The order of levels in a Coulomb-plus-quadratic potential in two dimensions

(a) A particle in two dimensions has H = −∇² + V with V = r²/4 − 1/r (ħ²/2m = 1). Let E(n, ℓ) be the level with n radial nodes and angular momentum ℓ ≥ 0. Place E(1, 2) among the nodeless levels E(0, ℓ).
(b) As in (a), with V = r²/4 − 2/r.

Bounds are rounded outwards (lower ones down, upper ones up). Percentages come from the rounded numbers as printed.

(a) Sector ℓ = 2. Writing ψ = r²e^(2iθ)f(r) makes f a radial function in 6 dimensions, with ∇²f = f″ + 5f′/r and weight r⁵. Let ξ = P exp(−∫W dr) have one node. States that vanish at ξ's node form a subspace of codimension one, on which Barta's argument works on each side, so E(1, 2) ≥ inf U with U = Hξ/ξ = V + div W − W² + (2WP′ − ∇²P)/P and div W = W′ + 5W/r. W is chosen to cancel the pole, and primes mean d/dr. Take P = r − 7/3 and W = r/2 − 2/21. Then
  2WP′ − ∇²P = r − 4/21 − 5/r = (1 + 15/(7r))(r − 7/3)
  V + div W − W² = 2r/21 + 1319/441 − 31/(21r)
  U = 2r/21 + 1760/441 + 2/(3r)
  r(U − 3961/882) = 2r²/21 − r/2 + 2/3 = (2/21)(r − 21/8)² + 1/96 ≥ 0
so E(1, 2) ≥ 3961/882 > 4.490.

Take φ = r³ e^(−5r/2) and the orthogonal χ = (r − 12/5)φ. Matrix elements are taken as (g, Hh) = ∫(g′h′ + Vgh). Averaging over the normalized φ², ⟨rⁿ⁺¹⟩/⟨rⁿ⟩ = (n + 12)/5, so ⟨1/r²⟩ = 5/22, ⟨1/r⟩ = 5/11, ⟨r⟩ = 12/5, ⟨r²⟩ = 156/25, ⟨r³⟩ = 2184/125 and ⟨r⁴⟩ = 6552/125. Then
  (φ, Hφ) = ⟨r²/4 + 25/4 − 16/r + 9/r²⟩ = 39/25 + 25/4 − 80/11 + 45/22 = 2841/1100
  (φ, Hχ) = ⟨r³/4 − 3r²/5 + 25r/4 − 67/2 + 252/(5r) − 108/(5r²)⟩ = 546/125 − 468/125 + 15 − 67/2 + 252/11 − 54/11 = 31/250
  (χ, Hχ) = ⟨r⁴/4 − 6r³/5 + 769r²/100 − 51r + 704/5 − 3744/(25r) + 1296/(25r²)⟩ = 1638/125 − 13104/625 + 29991/625 − 612/5 + 704/5 − 3744/55 + 648/55 = 15347/6875
  ‖χ‖² = ⟨r² − 24r/5 + 144/25⟩ = 156/25 − 288/25 + 144/25 = 12/25
The Ritz values solve (E − 2841/1100)(E − 15347/3300) = 961/30000, so E(0, 2) ≤ 217/60 − √((853/825)² + 961/30000) < 2.568 and E(1, 2) ≤ 217/60 + √((853/825)² + 961/30000) < 4.666.

Sector ℓ = 3, where ψ = r³f(r) times a harmonic and the weight is r⁷. The state f = e^(−a²r²/2) has ⟨rⁿ⁺²⟩/⟨rⁿ⟩ = (n + 8)/(2a²) and ⟨r⟩ = 35√π/(32a), and kinetic energy 4a². So ⟨H⟩ = 4a² + 1/a² − 5√π·a/16, which has a minimum near a = 0.725, and a = 3/4 gives E(0, 3) ≤ 9/4 + 16/9 − 15√π/64 = 145/36 − 15√π/64 < 3.613.

Sector ℓ = 5, where ψ = r⁵f(r) times a harmonic and the weight is r¹¹. Here H ≥ inf U with U = V + div W − W² and div W = W′ + 11W/r. For W = 2,
  div W = 22/r and W² = 4
  U = r²/4 − 4 + 21/r
  r(U − 5) = r³/4 − 9r + 21 = (r − 10/3)²(r/4 + 26/21) + (3/7)(r − 37/9)² ≥ 0
so E(0, 5) ≥ 5.

So E(0, 3) < E(1, 2) < E(0, 5), with 4.490 ≤ E(1, 2) ≤ 4.666, a width of 8.6% of its numerical height above E(0, 2). These bounds don't place E(0, 4). Numerically (uncertified), E(1, 2) ≈ 4.5620, E(0, 2) ≈ 2.5184, E(0, 3) ≈ 3.6027, E(0, 4) ≈ 4.6539 and E(0, 5) ≈ 5.6894.

(b) Sector ℓ = 2. Writing ψ = r²e^(2iθ)f(r) makes f a radial function in 6 dimensions, with ∇²f = f″ + 5f′/r and weight r⁵. The isotonic potential V₀ = r²/4 − 7/(4r²) has levels eₙ = (1/2)(4n + 5). Since
  r²(V − V₀ + 4/7) = 4r²/7 − 2r + 7/4 = (4/7)(r − 7/4)² ≥ 0
min–max gives E(1, 2) ≥ 9/2 − 4/7 = 55/14.

Take φ = r^(5/2) e^(−5r/2) and the orthogonal χ = (r − 11/5)φ. Averaging over the normalized φ², ⟨rⁿ⁺¹⟩/⟨rⁿ⟩ = (n + 11)/5, so ⟨1/r²⟩ = 5/18, ⟨1/r⟩ = 1/2, ⟨r⟩ = 11/5, ⟨r²⟩ = 132/25, ⟨r³⟩ = 1716/125 and ⟨r⁴⟩ = 24024/625. Then
  (φ, Hφ) = ⟨r²/4 + 25/4 − 29/(2r) + 25/(4r²)⟩ = 33/25 + 25/4 − 29/4 + 125/72 = 3701/1800
  (φ, Hχ) = ⟨r³/4 − 11r²/20 + 25r/4 − 123/4 + 813/(20r) − 55/(4r²)⟩ = 429/125 − 363/125 + 55/4 − 123/4 + 813/40 − 275/72 = 151/4500
  (χ, Hχ) = ⟨r⁴/4 − 11r³/10 + 373r²/50 − 47r + 1173/10 − 2717/(25r) + 121/(4r²)⟩ = 6006/625 − 9438/625 + 24618/625 − 517/5 + 1173/10 − 2717/50 + 605/72 = 83717/45000
  ‖χ‖² = ⟨r² − 22r/5 + 121/25⟩ = 132/25 − 242/25 + 121/25 = 11/25
The Ritz values solve (E − 3701/1800)(E − 83717/19800) = 22801/8910000, so E(0, 2) ≤ 10369/3300 − √((21503/19800)² + 22801/8910000) < 2.055 and E(1, 2) ≤ 10369/3300 + √((21503/19800)² + 22801/8910000) < 4.230.

Sector ℓ = 3, where ψ = r³f(r) times a harmonic and the weight is r⁷. The state f = e^(−a²r²/2) has ⟨rⁿ⁺²⟩/⟨rⁿ⟩ = (n + 8)/(2a²) and ⟨r⟩ = 35√π/(32a), and kinetic energy 4a². So ⟨H⟩ = 4a² + 1/a² − 5√π·a/8, which has a minimum near a = 0.744, and a = 3/4 gives E(0, 3) ≤ 9/4 + 16/9 − 15√π/32 = 145/36 − 15√π/32 < 3.197.

Sector ℓ = 4, where ψ = r⁴f(r) times a harmonic and the weight is r⁹. Here H ≥ inf U with U = V + div W − W² and div W = W′ + 9W/r. For W = 9r/20 + 1/4,
  div W = 9/2 + 9/(4r) and W² = 81r²/400 + 9r/40 + 1/16
  U = 19r²/400 − 9r/40 + 71/16 + 1/(4r)
  r(U − 17/4) = 19r³/400 − 9r²/40 + 3r/16 + 1/4 = (19/400)r(r − 3)² + (3/50)(r − 2)² + 1/100 ≥ 0
so E(0, 4) ≥ 17/4 = 4.25.

So E(0, 3) < E(1, 2) < E(0, 4), with 3.928 ≤ E(1, 2) ≤ 4.230, a width of 14% of its numerical height above E(0, 2). Numerically (uncertified), E(1, 2) ≈ 4.1092, E(0, 2) ≈ 2.0114, E(0, 3) ≈ 3.1933 and E(0, 4) ≈ 4.3009.